Ground state of 26 particles with the Coulomb repulsion 1/r in a 2D quartic trap

26 identical classical particles move in 2 dimensions, each with the energy U = ρ⁴/4 at distance ρ from the centre. Each of the 325 pairs adds v = 1/r, with r the straight-line distance. Enclose the lowest energy E₀ over all configurations.

Bounds are rounded outwards (lower ones down, upper ones up). Gaps come from the printed bounds.

The tangent in r² at r = 2.22 gives v ≥ 0.67567 − 0.0457r² (rounded outwards). As Σ_pairs r² ≤ 26 Σρ², each particle is left with U − 1.1882ρ² ≥ −1.4119, and E₀ ≥ 182.8. A regular 26-gon at ρ = 1.7 has the distances 0.41, 0.814, 1.206, 1.58, 1.931, 2.255, 2.545, 2.798, 3.011, 3.179, 3.301, 3.375, 3.4. Unrounded, they give v = 2.44, 1.23, 0.829, 0.633, 0.518, 0.444, 0.393, 0.357, 0.332, 0.315, 0.303, 0.296, 0.294, with U = 2.088, so E₀ ≤ 268.5.

The best of 600 numerical descents (no symmetry), with its particles grouped by ρ, and with distances and energies from the unrounded positions:
particles | ρ | azimuths φ (°) | nearest r | ΣU | Σv within
1 | 0 | – | 1.095 | 0 | 0
9 | 1.096 | 18 58 98 138 178 218 258 298 338 | 0.75 | 3.246 | 27.304
16 | 1.82 to 1.86 | 0 23 45 68 90 113 135 158 180 202 225 247 270 293 315 338 | 0.71 to 0.72 | 45.658 | 64.225
Pairs between rows add 8.212 (1 with 2), 8.706 (1 with 3), 87.168 (2 with 3). The total, verified and rounded up, gives E₀ ≤ 244.519.

Let K(x, x′) = Σ_m K_m(ρ, ρ′) cos m(φ − φ′). If each K_m is a positive semidefinite form in a few functions of ρ, then Σ_ij K, with i = j included, is a sum of squares. Subtracting it and sharing the one-body terms among the pairs gives E₀ ≥ 325 min [v − 2K(x, x′) + W(x) + W(x′)] with W = [U − K(x, x)]/25. With functions adapted to the trial configuration above, a semidefinite program picks K at sampled positions, and the minimum is then bounded rigorously on small cells, and far out by the growth of U. Its dual, the relaxed optimum, is a pair distribution that no configuration need have. The table gives its (uncertified) particle count and mean ρ in zones cut midway between the rows above. Gaps are relative to 26a|v′(a)| = 36.4, with a = 0.715 the median nearest distance.
functions for m = 0, 1, … | relaxed optimum | lower bound | gap | seconds
3 2 2 1 1 | 1.66 at 0.24, 1.34 at 0.85, 23 at 1.67 | 227.6 | 46% | 6.6
5 3 2 2 2 1 1 1 | 0.1 at 0.12, 5.56 at 0.87, 20.34 at 1.7 | 237.47 | 19% | 6.6
6 5 4 4 3 3 2 2 1 1 1 1 | 1 at 0.24, 7.3 at 1.02, 17.7 at 1.79 | 243.30 | 3.3% | 7.2
8 7 6 6 5 5 4 4 3 3 3 2 2 2 1 1 1 | 1.64 at 0.36, 8.49 at 1.12, 15.87 at 1.84 | 244.365 | 0.42% | 17
11 9 9 8 7 7 7 6 6 5 5 5 4 4 3 3 3 2 2 2 1 1 1 1 | 1.55 at 0.3, 8.58 at 1.12, 15.87 at 1.84 | 244.435 | 0.23% | 45

A harmonic costs nothing on a thin ring where its own sum vanishes. On the trial's largest row, the unrounded angles give Σ_ij cos m(φ − φ′) = 0, 0.0001, 0, 3×10⁻⁹, 8×10⁻⁷, 0, 0.02, 0, 0.04, 0, 5×10⁻⁷, 0, 0, 0.01 for m = 1 to 14. Most of the best kernel's gap of 0.084 is lost in passing from sampled positions to whole cells.

The number n of particles with ρ < 0.5625 is 1 in the trial and 1.55 in the best kernel's relaxed optimum. Once n is fixed, pairs with two, one or no particles there can have separate minima. For n = 1 a new kernel gives 25 × 0.751369 + 300 × 0.752195 ≥ 244.442. One more kernel is made for n = 0 and one for n = 2 to 26 together (215 s in all), and each n takes the best bound from any kernel, the earlier ones included:
n | E, at least
0 | 244.545
1 | 244.442
2 | 244.448
3 | 244.522
4 to 26 | 244.595
Bounds above 244.519 rule out all but n = 1 and 2 for a ground state. In all, 244.442 ≤ E₀ ≤ 244.519, a gap of 0.21% against the tangent's 170%.